Masses 1, 2, 4 and 5 with charges 3, 1, 2 and 1 in a 3D trap, at coupling 0.2

In the 3D continuum (ħ = 1), with no exchange symmetry imposed,
H = p₁²/2 + p₂²/4 + p₃²/8 + p₄²/10 + 3r₁²/2 + r₂²/2 + r₃² + r₄²/2 + 0.6/r₁₂ + 1.2/r₁₃ + 0.6/r₁₄ + 0.4/r₂₃ + 0.2/r₂₄ + 0.4/r₃₄.
Bound the lowest energy E.

Final and intermediate bounds are rounded outwards (lower ones down, upper ones up), with their coefficients rounded in the safe direction. Gaps come from the printed bounds.

1. No repulsion. Dropping the positive repulsion leaves independent oscillators, so E ≥ (3/2)(√3 + √2/2 + √2/2 + √5/5) ≥ 5.390.

2. Tangents. By convexity in r², g/r ≥ 3g/(2d) − gr²/(2d³):
d = 1.6: 0.6/r₁₂ ≥ 0.5625 − 0.147r₁₂²/2
d = 1.4: 1.2/r₁₃ ≥ 1.2857 − 0.438r₁₃²/2
d = 1.4: 0.6/r₁₄ ≥ 0.6428 − 0.219r₁₄²/2
d = 1.5: 0.4/r₂₃ ≥ 0.4 − 0.119r₂₃²/2
d = 2: 0.2/r₂₄ ≥ 0.15 − 0.025r₂₄²/2
d = 1.3: 0.4/r₃₄ ≥ 0.4615 − 0.183r₃₄²/2
The potential is then at least 3.5025 + Σ Kᵢⱼrᵢ·rⱼ/2, with K = [2.196, 0.147, 0.438, 0.219; 0.147, 0.709, 0.119, 0.025; 0.438, 0.119, 1.26, 0.183; 0.219, 0.025, 0.183, 0.573].

3. A sum of squares. For symmetric B and the mass matrix M, Σ ‖(∇ⱼ + (Br)ⱼ)ψ‖²/(2mⱼ) ≥ 0 says that the kinetic energy plus r·BM⁻¹Br/2 is at least (3/2)Σ Bᵢᵢ/mᵢ. B = [1.47, 0.07, 0.21, 0.12; 0.07, 1.17, 0.09, 0.01; 0.21, 0.09, 2.18, 0.18; 0.12, 0.01, 0.18, 1.64] leaves
K − BM⁻¹B = [0.018745, −0.001815, 0.00738, −0.00656; −0.001815, 0.017605, 0.00224, 0.00342; 0.00738, 0.00224, 0.01727, 0.00021; −0.00656, 0.00342, 0.00021, 0.01253],
which is diagonally dominant, hence nonnegative. Dropping it, E ≥ 3.5025 + (3/2)(1.47 + 1.17/2 + 2.18/4 + 1.64/5) ≥ 7.894.

4. A Gaussian trial state. In exp(−r·Cr/20), ⟨pᵢ²⟩ = 0.15Cᵢᵢ, and each Cartesian component has the covariance 5C⁻¹. A component of rᵢⱼ has the variance σ² = 5(C⁻¹ᵢᵢ + C⁻¹ⱼⱼ − 2C⁻¹ᵢⱼ), and ⟨1/rᵢⱼ⟩ = √(2/π)/σ. Take C = [14, 1, 3, 1; 1, 11, 1, 1; 3, 1, 20, 2; 1, 1, 2, 15], whose leading minors are 14, 153, 2953, 43399, with C⁻¹ = [3225, −239, −458, −138; −239, 4001, −141, −232; −458, −141, 2272, −263; −138, −232, −263, 2953]/43399.
Kinetic energy: 0.075(14 + 11/2 + 20/4 + 15/5) = 2.0625
Trap: (15/2)(3·3225 + 4001 + 2·2272 + 2953)/43399 ≤ 3.6591
Repulsion: √(17359.6/π)·(0.6/√7704 + 1.2/√6413 + 0.6/√6454 + 0.4/√6555 + 0.2/√7418 + 0.4/√5751) ≤ 3.1092
So E ≤ 2.0625 + 3.6591 + 3.1092 ≤ 8.831.

Result: 7.894 ≤ E ≤ 8.831. The gap is 27.2% of the trial energy's rise above step 1, 3.441.

Second case. With no exchange symmetry imposed,
H = p₁²/2 + p₂²/4 + p₃²/8 + p₄²/10 + 3r₁²/2 + r₂²/2 + r₃² + r₄²/2 + 1.5/r₁₂ + 3/r₁₃ + 1.5/r₁₄ + 1/r₂₃ + 0.5/r₂₄ + 1/r₃₄.

1. No repulsion. As in the last case.

2. Tangents. By convexity in r², g/r ≥ 3g/(2d) − gr²/(2d³):
d = 1.8: 1.5/r₁₂ ≥ 1.25 − 0.258r₁₂²/2
d = 1.6: 3/r₁₃ ≥ 2.8125 − 0.733r₁₃²/2
d = 1.7: 1.5/r₁₄ ≥ 1.3235 − 0.306r₁₄²/2
d = 1.7: 1/r₂₃ ≥ 0.8823 − 0.204r₂₃²/2
d = 2: 0.5/r₂₄ ≥ 0.375 − 0.063r₂₄²/2
d = 1.6: 1/r₃₄ ≥ 0.9375 − 0.245r₃₄²/2
The potential is then at least 7.5808 + Σ Kᵢⱼrᵢ·rⱼ/2, with K = [1.703, 0.258, 0.733, 0.306; 0.258, 0.475, 0.204, 0.063; 0.733, 0.204, 0.818, 0.245; 0.306, 0.063, 0.245, 0.386].

3. A sum of squares. B = [1.27, 0.14, 0.43, 0.18; 0.14, 0.93, 0.17, 0.04; 0.43, 0.17, 1.54, 0.26; 0.18, 0.04, 0.26, 1.26] leaves
K − BM⁻¹B = [0.027595, −0.004615, 0.00009, 0.00129; −0.004615, 0.015405, −0.00278, −0.00193; 0.00009, −0.00278, 0.01223, −0.00142; 0.00129, −0.00193, −0.00142, 0.01838],
which is diagonally dominant, hence nonnegative. Dropping it, E ≥ 7.5808 + (3/2)(1.27 + 0.93/2 + 1.54/4 + 1.26/5) ≥ 11.138.

4. A Gaussian trial state. Take C = [12, 2, 4, 2; 2, 8, 2, 1; 4, 2, 15, 3; 2, 1, 3, 11], whose leading minors are 12, 92, 1236, 12660, with C⁻¹ = [1201, −218, −266, −126; −218, 1684, −152, −72; −266, −152, 976, −204; −126, −72, −204, 1236]/12660.
Kinetic energy: 0.075(12 + 8/2 + 15/4 + 11/5) ≤ 1.6463
Trap: (15/2)(3·1201 + 1684 + 2·976 + 1236)/12660 ≤ 5.0208
Repulsion: √(5064/π)·(1.5/√3321 + 3/√2709 + 1.5/√2689 + 1/√2964 + 0.5/√3064 + 1/√2620) ≤ 6.4051
So E ≤ 1.6463 + 5.0208 + 6.4051 ≤ 13.073.

Result: 11.138 ≤ E ≤ 13.073. The gap is 25.2% of the trial energy's rise above step 1, 7.683.

Third case. With no exchange symmetry imposed,
H = p₁²/2 + p₂²/4 + p₃²/8 + p₄²/10 + 3r₁²/2 + r₂²/2 + r₃² + r₄²/2 + 3/r₁₂ + 6/r₁₃ + 3/r₁₄ + 2/r₂₃ + 1/r₂₄ + 2/r₃₄.

1. No repulsion. Dropping the positive repulsion leaves independent oscillators, so E ≥ (3/2)(√3 + √2/2 + √2/2 + √5/5) ≥ 5.39.

2. Tangents. By convexity in r², g/r ≥ 3g/(2d) − gr²/(2d³):
d = 2: 3/r₁₂ ≥ 2.25 − 0.375r₁₂²/2
d = 2: 6/r₁₃ ≥ 4.5 − 0.75r₁₃²/2
d = 2: 3/r₁₄ ≥ 2.25 − 0.375r₁₄²/2
d = 2: 2/r₂₃ ≥ 1.5 − 0.25r₂₃²/2
d = 2: 1/r₂₄ ≥ 0.75 − 0.125r₂₄²/2
d = 2: 2/r₃₄ ≥ 1.5 − 0.25r₃₄²/2
The potential is then at least 12.75 + Σ Kᵢⱼrᵢ·rⱼ/2, with K = [1.5, 0.375, 0.75, 0.375; 0.375, 0.25, 0.25, 0.125; 0.75, 0.25, 0.75, 0.25; 0.375, 0.125, 0.25, 0.25].

3. A sum of squares. B = [1.17, 0.24, 0.47, 0.25; 0.24, 0.56, 0.21, 0.12; 0.47, 0.21, 1.37, 0.24; 0.25, 0.12, 0.24, 0.84] leaves
K − BM⁻¹B = [0.034575, −0.003675, 0.001925, −0.0021; −0.003675, 0.021695, 0.000715, −0.00136; 0.001925, 0.000715, 0.026305, −0.00262; −0.0021, −0.00136, −0.00262, 0.02478],
which is diagonally dominant, hence nonnegative. Dropping it, E ≥ 12.75 + (3/2)(1.17 + 0.56/2 + 1.37/4 + 0.84/5) ≥ 15.69.

4. A Gaussian trial state. Take C = [12, 2, 5, 3; 2, 6, 2, 1; 5, 2, 12, 3; 3, 1, 3, 7], whose leading minors are 12, 68, 658, 3899, with C⁻¹ = [422, −77, −135, −112; −77, 707, −77, −35; −135, −77, 422, −112; −112, −35, −112, 658]/3899.
Kinetic energy: 0.075(12 + 6/2 + 12/4 + 7/5) = 1.455
Trap: (15/2)(3·422 + 707 + 2·422 + 658)/3899 ≤ 6.685
Repulsion: √(1559.6/π)·(3/√1283 + 6/√1114 + 3/√1304 + 2/√1283 + 1/√1435 + 2/√1304) ≤ 10.789
So E ≤ 1.455 + 6.685 + 10.789 ≤ 18.93.

Result: 15.69 ≤ E ≤ 18.93. The gap is 23.9% of the trial energy's rise above step 1, 13.54.